Weighted Anderson clusters for a spin-½ Heisenberg strip with five sites, two pentagons and one hexagon per cell

Each cell n ∈ ℤ has spins aₙ, bₙ, cₙ, dₙ and fₙ of length ½ (ħ = 1), and

H = Σₙ [aₙ·bₙ + aₙ·cₙ + bₙ·fₙ + cₙ·aₙ₊₁ + fₙ·bₙ₊₁ + cₙ·dₙ + dₙ·fₙ].

Bound the ground-state energy per cell, e, by sharing each coupling among its copies in a finite cluster, equally and then optimally.

Gaps come from the printed, rounded bounds.

If the translates of K add up to H, then e is at least K's lowest level. All bounds are verified and rounded outwards. On the consecutive sites a₁, b₁, c₁, d₁, f₁, a₂, b₂ (written a₁…b₂), equal shares give

K = (1/2) (a₁·b₁ + a₂·b₂) + a₁·c₁ + b₁·f₁ + c₁·a₂ + f₁·b₂ + c₁·d₁ + d₁·f₁.

The sectors of K begin at −2.604 for total spin ½ (14 multiplets), −2.292 for 3/2 (14), −0.457 for 5/2 (6) and 1.75 for 7/2 (1). The lowest is a root of 256λ⁴ + 768λ³ + 32λ² − 624λ − 51. So e ≥ −2.604.

On a₁…c₂, equal shares give

K = (1/2) (a₁·b₁ + a₂·b₂ + a₁·c₁ + a₂·c₂) + b₁·f₁ + c₁·a₂ + f₁·b₂ + c₁·d₁ + d₁·f₁.

The sectors of K begin at −2.6773 for total spin 0 (14 multiplets), −2.467 for 1 (28), −2.061 for 2 (20), −0.400 for 3 (7) and 1.75 for 4 (1). So e ≥ −2.678.

The lowest multiplet has ⟨a₁·b₁⟩ = −0.59 and ⟨a₂·b₂⟩ = −0.09; ⟨a₁·c₁⟩ = −0.09 and ⟨a₂·c₂⟩ = −0.58. To first order, moving part of a positive coupling to a copy with a higher mean raises the level. Optimizing and rounding gives

K = 0.4 a₁·b₁ + 0.6 a₂·b₂ + 0.8 a₁·c₁ + 0.2 a₂·c₂ + b₁·f₁ + c₁·a₂ + f₁·b₂ + c₁·d₁ + d₁·f₁.

The sectors of K begin at −2.568 for total spin 0, −2.528 for 1, −2.179 for 2, −0.421 for 3 and 1.75 for 4. So e ≥ −2.568. This cluster's −2.567 in the table below uses the shares before rounding.

Matrix-product states of bond dimension χ give e ≤ −1.983 (χ = 2), −2.252 (χ = 4), −2.300 (χ = 8), −2.325 (χ = 16), −2.330 (χ = 32) and −2.331 (χ = 48). For 12 of the 32 clusters tried, picked by their results, the table has the lower bound with equal shares, that level's total spin, and the bound with optimized shares. A gap is the distance to −2.331 as a fraction of |e| ≈ 2.331.

cluster | spins | states | equal shares | total spin | gap | optimized | gap | time
a₁…b₂ | 7 | 128 | −2.604 | ½ | 12% | −2.604 | 12% | 0.02 s
a₁…c₂ | 8 | 256 | −2.678 | 0 | 15% | −2.567 | 10% | 0.05 s
b₁…d₂ | 8 | 256 | −2.729 | 0 | 17% | −2.726 | 17% | 0.03 s
c₁…f₂ | 8 | 256 | −2.745 | 0 | 18% | −2.745 | 18% | 0.02 s
d₁…a₃ | 8 | 256 | −2.729 | 0 | 17% | −2.726 | 17% | 0.03 s
f₁…b₃ | 8 | 256 | −2.678 | 0 | 15% | −2.567 | 10% | 0.05 s
f₁…c₃ | 9 | 512 | −2.530 | ½ | 8.5% | −2.489 | 6.8% | 0.04 s
a₁…f₂ | 10 | 1024 | −2.772 | 0 | 19% | −2.458 | 5.4% | 0.1 s
a₁…a₃ | 11 | 2048 | −2.692 | ½ | 15% | −2.439 | 4.6% | 0.2 s
a₁…b₃ | 12 | 4096 | −2.455 | 1 | 5.3% | −2.409 | 3.3% | 0.2 s
a₁…c₃ | 13 | 8192 | −2.528 | ½ | 8.5% | −2.407 | 3.3% | 0.7 s
a₁…d₃ | 14 | 16384 | −2.574 | 1 | 10% | −2.405 | 3.2% | 2 s

So −2.405 ≤ e ≤ −2.331. The lower bound comes from the row a₁…d₃, by a separate certificate that is not printed. The cluster c₁…f₂, which cuts a₁·c₁, b₁·f₁ on the left and c₂·a₃, f₂·b₃ on the right, leaves an optimized gap of 0.414, which is 1.8 times the 0.236 of a₁…c₂, which cuts c₀·a₁, f₀·b₁ on the left and b₂·f₂, c₂·a₃, c₂·d₂ on the right.

On a₁…d₃, the rounded shares below, listed from left to right, prove e ≥ −2.406. This cluster's −2.405 in the table above uses the shares before rounding. At the optimum, some state of the lowest level gives all copies of a term one mean. The means are uncertified.

term | copies' means at equal shares | new shares | common mean at the optimum | trial state
aₙ·bₙ | −0.52, −0.22, −0.14 | 0.11, 0.71, 0.18 | −0.248 | −0.268
aₙ·cₙ | −0.33, −0.20, −0.22 | 0.27, 0.65, 0.08 | −0.363 | −0.345
bₙ·fₙ | −0.33, −0.32 | 0.3, 0.7 | −0.393 | −0.345
cₙ·aₙ₊₁ | −0.58, −0.62 | 0.6, 0.4 | −0.380 | −0.345
fₙ·bₙ₊₁ | −0.37, −0.44 | 0.65, 0.35 | −0.378 | −0.345
cₙ·dₙ | −0.02, −0.09, −0.69 | 0.45, 0.53, 0.02 | −0.339 | −0.342
dₙ·fₙ | −0.46, −0.41 | 0.46, 0.54 | −0.303 | −0.342

Periodic rings have the uncertified energies per cell −2.3954 for 2 cells (inside [−2.405, −2.331]) and −2.3643 for 3 (inside).

With coupling J on dₙ·fₙ, the cluster a₁…c₂ has these rounded best shares. The upper bounds use χ ≤ 16.

J | equal-share bound | shares of aₙ·bₙ | aₙ·cₙ | e ≥ | e ≤
0.25 | −2.660 | 0.5, 0.5 | 1, 0 | −2.568 | −2.273
0.5 | −2.650 | 0.4, 0.6 | 0.9, 0.1 | −2.550 | −2.241
1.5 | −2.794 | 0.3, 0.7 | 0.6, 0.4 | −2.697 | −2.544
2 | −3.009 | 0.25, 0.75 | 0.35, 0.65 | −2.954 | −2.848